A wire with seven sharp bends

A hard-walled strip of width 1 has mitred corners. Its centre line comes from infinity, turns 90° left at A, runs 1, turns 30° right at B, runs 2.5, turns 30° right at C, runs 1.5, turns 105° left at D, runs 3.5, turns 45° right at E, runs 2.5, turns 30° left at F, runs 2, turns 75° right at G, and goes on for ever. Bound the eigenvalues λₙ of −∇² below the continuum's edge π².

Bounds are rounded outwards (lower ones down, upper ones up). Gaps and binding energies come from the printed numbers.

Let the two leads start 1/4 beyond the first and last inner corners. Cut each lead off. A hard wall at the cut raises the levels. A Robin wall with the coefficient κ = √(t − ε), where t is that lead's threshold, can only lower any level that lies below the energy ε. With ε at the edge, finite elements (Lehmann–Goerisch from below, Ritz from above) bracket the count:

lead kept, in widths | Robin levels ≥ | hard levels ≤ | count | time
0 | 8.626, 8.703, 9.162, 9.944 | 8.631, 9.864, 9.923 | 2 to 3 | 0.7 s
1/2 | 8.628, 8.953, 9.332, 9.942 | 8.631, 9.426, 9.766, 10.07 | 3 | 0.7 s
3/2 | 8.629, 9.099, 9.449, 9.940 | 8.631, 9.178, 9.571, 9.974 | 3 | 0.7 s

Putting ε at each level gives the lower bounds below, and trial tails that decay at the rate κ give the upper ones. Binding is the edge minus the upper bound.

n | κ | lower | upper | binding/edge | gap/binding
1 | 1.113 | 8.63018 | 8.63038 | 12.6% | 0.016%
2 | 0.8564 | 9.13510 | 9.13570 | 7.44% | 0.082%
3 | 0.6073 | 9.4990 | 9.5005 | 3.74% | 0.41%

So exactly three levels lie below the edge. By the same method, a lone bend has its lowest level in [9.8597, 9.8599] at 30°, [9.8208, 9.8210] at 45°, [9.5159, 9.5166] at 75°, [9.1690, 9.1702] at 90° and [8.6429, 8.6454] at 105°. So by the upper bounds λ₁ binds 1.01 times as strongly as the sharpest bend alone. The table gives the trial probabilities (uncertified).

n | AB | BC | CD | DE | EF | FG | both ends
1 | 0.1% | 3.6% | 47.1% | 49.1% | 0.1% | <0.1% | <0.1%
2 | 38.8% | 12.5% | 0.1% | 0.3% | <0.1% | <0.1% | 48.3%
3 | <0.1% | <0.1% | <0.1% | 0.6% | 7.0% | 45.4% | 47.0%